Density-matrix bounds for NSO⁺ as the N–S bond stretches, (8e, 7o)

The model geometry is linear, with these bond lengths in Å: N–S 1.45; S–O 1.43. From there N–S is set to r = 1.2, 1.45, 1.7, 2.1, 2.5, 2.9 and 3.6 Å, the pieces moving rigidly. At each point H is the Coulomb Hamiltonian of 8 electrons in the 7 natural orbitals of a ¹A₁ CASSCF/cc-pVDZ solution, with 11 inner orbitals (7 a₁, 2 b₁, 2 b₂) kept full. This finite model is defined by its integrals in double precision, and its lower bounds say nothing about the continuum.

Orbitals at 1.45 Å (C2v labels; main atomic weights):
1 (a₁): σ(N–S, S–O); N 2s 48%, S 3p 22%
2 (a₁): mixed σ; N 2p 48%, N 2s 18%, S 3s 15%
3 (b₁), 4 (b₂): mixed π; N 2p 57%, S 3p 27%
5 (b₁), 6 (b₂): π*(N–S, S–O); S 3p 43%, N 2p 41%
7 (a₁): σ*(N–S, S–O); N 2p 38%, S 3s 35%

E(r) is H's lowest singlet eigenvalue, in millihartree (mEh) from −526.260 hartree. The correlation energy will mean its depth below the restricted Hartree–Fock solution of H that is reached from Φ, the closed-shell determinant of these orbitals with most weight in that state. How do the lower bounds hold up along this path, and do MP2 or coupled cluster fall below them?

Energy bounds are rounded outwards (lower ones down, upper ones up), and MP2, CCSD and CCSD(T) energies towards E. The bounds' gaps, and the percentages that follow, come from the printed numbers.

⟨H⟩ is linear in the one- and two-electron density matrices (the moments), so its minimum under conditions that every state obeys is a lower bound, here certified in interval arithmetic. The minimizing moments are called the optimum. With annihilators a, occupations n = a†a and their total N, ⟨B†B⟩ ≥ 0 for any linear combination B of monomials aa (D), a†a† (Q) or a†a (G). For aaa (T1) or a†aa (T2), the three-electron terms cancel in ⟨B†B + BB†⟩ ≥ 0. The moments are spin-invariant, and obey the sum rules ⟨X(N − 8)⟩ = ⟨XS_z⟩ = 0 for X = 1 or a†a.

Full CI gives the trial state Ψ (¹A₁), which is numerically exact, so the gaps below are the lower bounds' own slack.
r | natural occupations | weight of Φ | correlation energy | E ≤
1.2 Å | 1.99 1.96 1.95 1.95 0.05 0.05 0.04 | 0.93 | 115 | −3.767
1.45 Å | 1.99 1.93 1.92 1.92 0.09 0.09 0.06 | 0.89 | 163 | −165.111
1.7 Å | 1.99 1.91 1.85 1.85 0.15 0.15 0.09 | 0.82 | 206 | −133.34
2.1 Å | 1.99 1.89 1.66 1.66 0.34 0.34 0.13 | 0.65 | 209 | −48.88
2.5 Å | 1.99 1.88 1.47 1.47 0.45 0.45 0.30 | 0.50 | 190 | 1.6
2.9 Å | 2.00 1.98 1.50 1.11 0.89 0.51 0.02 | 0.41 | 215 | −1.748
3.6 Å | 2.00 1.98 1.35 1.03 0.97 0.65 0.02 | 0.34 | 231 | 0.190

Lower bounds, with each gap as a share of the correlation energy:
r | DQ | DQG | DQG+T1 | DQG+T1+T2
1.2 Å | −656 (567%) | −12.33 (7.4%) | −8.36 (4.0%) | −4.410 (0.56%)
1.45 Å | −1051 (543%) | −177.53 (7.6%) | −172.94 (4.8%) | −166.546 (0.88%)
1.7 Å | −1255 (544%) | −152.11 (9.1%) | −146.14 (6.2%) | −136.43 (1.5%)
2.1 Å | −1491 (690%) | −76.6 (13%) | −69.3 (9.8%) | −56.11 (3.5%)
2.5 Å | −1693 (892%) | −39.5 (22%) | −32.6 (18%) | −20.8 (12%)
2.9 Å | −1621 (753%) | −8.95 (3.3%) | −4.22 (1.1%) | −2.068 (0.15%)
3.6 Å | −1831 (793%) | −8.76 (3.9%) | −1.695 (0.82%) | 0.024 (0.072%)
mean seconds | 0.04 | 0.06 | 0.1 | 0.5

Next is the DQG optimum, uncertified. An eigenvalue is the least value of a condition's mean square over B with coefficients of norm 1 (– if above −10⁻⁵). At 2.5 Å, 2.9 Å and 3.6 Å another singlet is so close that the optimum may resemble a mixture of states.
r | DQG gap | largest difference from Ψ's occupations | T1 eigenvalue | T2 eigenvalue | gap closed by T1
1.2 Å | 8.563 | 0.0087 | −0.0075 | −0.010 | 46%
1.45 Å | 12.419 | 0.014 | −0.010 | −0.015 | 37%
1.7 Å | 18.77 | 0.024 | −0.016 | −0.024 | 32%
2.1 Å | 27.72 | 0.026 | −0.025 | −0.039 | 26%
2.5 Å | 41.1 | 0.070 | −0.039 | −0.060 | 17%
2.9 Å | 7.202 | 0.18 | −0.086 | −0.089 | 66%
3.6 Å | 8.95 | 0.069 | −0.13 | −0.15 | 79%

At 1.45 Å, Ψ has the leading weights |2222000⟩ 0.888, |2211110⟩ 0.020, |2112101⟩ 0.016 (digits are occupations of that point's natural orbitals, in order). The DQG optimum violates T2, for example on orbitals 2 [mixed σ], 3, 4 [mixed π], 5, 6 [π*(N–S, S–O)] and 7 [σ*(N–S, S–O)]. Take B₁ = a†₃↓a₄↓a₄↑, B₂ = a†₅↓a₇↑a₂↓ and B₃ = a†₅↓a₆↑a₄↓, with {B₁†, B₂} = 0 (braces are anticommutators).
rounded mean of | Ψ | DQG
{B₁†, B₁} = (1−n₃↓)n₄↑n₄↓ + n₃↓(1−n₄↑)(1−n₄↓) = n₃↓ − n₃↓n₄↑ − n₃↓n₄↓ + n₄↑n₄↓ | 0.0458 | 0.0568
{B₂†, B₂} = n₂↓(1−n₅↓)n₇↑ + (1−n₂↓)n₅↓(1−n₇↑) | 0.0173 | 0.0194
{B₃†, B₃} = n₄↓(1−n₅↓)n₆↑ + (1−n₄↓)n₅↓(1−n₆↑) | 0.0165 | 0.0085
{B₁†, B₃} = −[n₄↓ + (1−n₄↓)]a†₄↑a†₅↓a₆↑a₃↓ = −a†₄↑a†₅↓a₆↑a₃↓ | 0.0196 | 0.0218
{B₂†, B₃} = [(1−n₅↓) + n₅↓]a†₂↓a†₇↑a₆↑a₄↓ = a†₂↓a†₇↑a₆↑a₄↓ | 0.0053 | 0.0098
For B = B₁ + B₂ − 2B₃, the last column gives ⟨B†B + BB†⟩ = 0.0568 + 0.0194 + 4×0.0085 − 4×0.0218 − 4×0.0098 = −0.0162, against 0.0295 in Ψ. Alone, this 3×3 block gives E ≥ −177.47, closing 0.5% of the gap.

That optimum also violates T1, for example on orbitals 2 [mixed σ], 3 [mixed π] and 5 [π*(N–S, S–O)]. Take B₁ = a₅↑a₂↓a₂↑ and B₂ = a₅↑a₃↓a₃↑.
rounded mean of | Ψ | DQG
{B₁†, B₁} = n₂↑n₂↓n₅↑ + (1−n₂↑)(1−n₂↓)(1−n₅↑) = 1 − n₂↑ − n₂↓ − n₅↑ + n₂↑n₂↓ + n₂↑n₅↑ + n₂↓n₅↑ | 0.0393 | 0.0400
{B₂†, B₂} = n₃↑n₃↓n₅↑ + (1−n₃↑)(1−n₃↓)(1−n₅↑) | 0.0045 | 0.0010
{B₁†, B₂} = [n₅↑ + (1−n₅↑)]a†₂↑a†₂↓a₃↓a₃↑ = a†₂↑a†₂↓a₃↓a₃↑ | 0.0088 | 0.0136
In the last column the cross term's size exceeds the Cauchy–Schwarz limit √(0.0400×0.0010) = 0.0063. For B = B₁ − 2B₂, ⟨B†B + BB†⟩ = 0.0400 + 4×0.0010 − 4×0.0136 = −0.0104, against 0.0221 in Ψ. Alone, this 2×2 block gives E ≥ −177.49, closing 0.3% of the gap.

At 2.5 Å, where the DQG gap is largest in mEh, Ψ has the leading weights |2222000⟩ 0.503, |2220200⟩ 0.093, |2202020⟩ 0.093. The DQG optimum violates T1, for example on orbitals 4 [π(N–S)], 5 [π*(N–S, S–O)] and 7 [N 2pσ]. Take B₁ = a₇↓a₇↑a₅↑ and B₂ = a₅↑a₄↓a₄↑.
rounded mean of | Ψ | DQG
{B₁†, B₁} = n₅↑n₇↑n₇↓ + (1−n₅↑)(1−n₇↑)(1−n₇↓) = 1 − n₅↑ − n₇↑ − n₇↓ + n₅↑n₇↑ + n₅↑n₇↓ + n₇↑n₇↓ | 0.673 | 0.659
{B₂†, B₂} = n₄↑n₄↓n₅↑ + (1−n₄↑)(1−n₄↓)(1−n₅↑) | 0.044 | 0.014
{B₁†, B₂} = [n₅↑ + (1−n₅↑)]a†₇↑a†₇↓a₄↓a₄↑ = a†₇↑a†₇↓a₄↓a₄↑ | −0.155 | −0.126
In the last column the cross term's size exceeds the Cauchy–Schwarz limit √(0.659×0.014) = 0.096. For B = B₁ + 4B₂, ⟨B†B + BB†⟩ = 0.659 + 16×0.014 − 8×0.126 = −0.125, against 0.137 in Ψ. Alone, this 2×2 block gains next to nothing.

That optimum also violates T2, for example on orbitals 2 [mixed σ], 3, 4 [π(N–S)] and 5, 6 [π*(N–S, S–O)]. Take B₁ = a†₅↓a₃↑a₂↑ and B₂ = a†₄↓a₆↑a₂↑.
rounded mean of | Ψ | DQG
{B₁†, B₁} = n₂↑n₃↑(1−n₅↓) + (1−n₂↑)(1−n₃↑)n₅↓ = n₅↓ + n₂↑n₃↑ − n₂↑n₅↓ − n₃↑n₅↓ | 0.575 | 0.505
{B₂†, B₂} = n₂↑(1−n₄↓)n₆↑ + (1−n₂↑)n₄↓(1−n₆↑) | 0.067 | 0.045
{B₁†, B₂} = [n₂↑ + (1−n₂↑)]a†₃↑a†₄↓a₆↑a₅↓ = a†₃↑a†₄↓a₆↑a₅↓ | −0.126 | −0.163
In the last column the cross term's size exceeds the Cauchy–Schwarz limit √(0.505×0.045) = 0.151. For B = B₁ + 3B₂, ⟨B†B + BB†⟩ = 0.505 + 9×0.045 − 6×0.163 = −0.068, against 0.422 in Ψ. Alone, this 2×2 block gains next to nothing.

At 3.6 Å, Ψ has the leading weights |2222000⟩ 0.344, |2220200⟩ 0.325, |2202020⟩ 0.164. The DQG optimum violates T2, for example on orbitals 4 [mixed π], 5 [π*(N–S, S–O)] and 6 [N 2pπ]. Take B₁ = a†₆↓a₆↑a₄↑ and B₂ = a†₄↓a₅↑a₄↑.
rounded mean of | Ψ | DQG
{B₁†, B₁} = n₄↑n₆↑(1−n₆↓) + (1−n₄↑)(1−n₆↑)n₆↓ = n₆↓ + n₄↑n₆↑ − n₄↑n₆↓ − n₆↑n₆↓ | 0.000 | 0.077
{B₂†, B₂} = n₄↑(1−n₄↓)n₅↑ + (1−n₄↑)n₄↓(1−n₅↑) | 0.000 | 0.014
{B₁†, B₂} = [n₄↑ + (1−n₄↑)]a†₄↓a†₆↑a₆↓a₅↑ = a†₄↓a†₆↑a₆↓a₅↑ | 0.000 | 0.113
In the last column the cross term's size exceeds the Cauchy–Schwarz limit √(0.077×0.014) = 0.033. For B = B₁ − B₂, ⟨B†B + BB†⟩ = 0.077 + 0.014 − 2×0.113 = −0.135, against 0.000 in Ψ. Alone, this 2×2 block, the better of two tried, gives E ≥ −8.68, closing 0.9% of the gap.

MP2, CCSD (iterated from the CISD amplitudes) and CCSD(T) are floating-point values for the same H, on the restricted Hartree–Fock solution that Φ relaxes to. A value below a lower bound is marked with the first rung that shows it. A – means that the method was not run, the reference being too poor, or did not converge. A ? means that the printed bounds do not decide. Unmarked values lie above E.
r | HOMO–LUMO gap (hartree) | MP2 | CCSD | CCSD(T)
1.2 Å | 0.81 | 0.8 | −1.6 | −2.58
1.45 Å | 0.66 | −176.1 < DQG+T1 | −160.5 | −161.6
1.7 Å | 0.50 | −153.1 < DQG | −124.3 | −127.1
2.1 Å | 0.35 | 67.7 | −36.6 | −77.2 < DQG
2.5 Å | 0.26 | 112.3 | – | –
2.9 Å | 0.19 | 89.4 | −2.04 ? | −3.06 < DQG+T1+T2
3.6 Å | 0.14 | 75.1 | 0.070 ? | −0.13 < DQG+T1+T2
MP2 is below this H's exact energy at 1.45 Å and 1.7 Å, at 1.7 Å by at least −136.43 − (−153.1) = 16.67 mEh (8.1% of the correlation energy). CCSD(T) is below this H's exact energy at 2.1 Å, 2.9 Å and 3.6 Å, at 2.1 Å by at least −56.11 − (−77.2) = 21.09 mEh (10% of the correlation energy).

One point's lower bound and another's upper bound enclose E(3.6 Å) − E(1.45 Å), which the trial energies put at 165.301.
conditions | at least | at most | width over that
DQG | −8.76 − (−165.111) = 156.351 | 0.190 − (−177.53) = 177.72 | 13%
DQG+T1 | −1.695 − (−165.111) = 163.416 | 0.190 − (−172.94) = 173.13 | 5.9%
DQG+T1+T2 | 0.024 − (−165.111) = 165.135 | 0.190 − (−166.546) = 166.736 | 0.97%
DQG proves that 1.45 Å is the lowest of these points in this orbital space, whereas DQ cannot rule out 1.2 Å, 1.7 Å, 2.1 Å, 2.5 Å, 2.9 Å or 3.6 Å.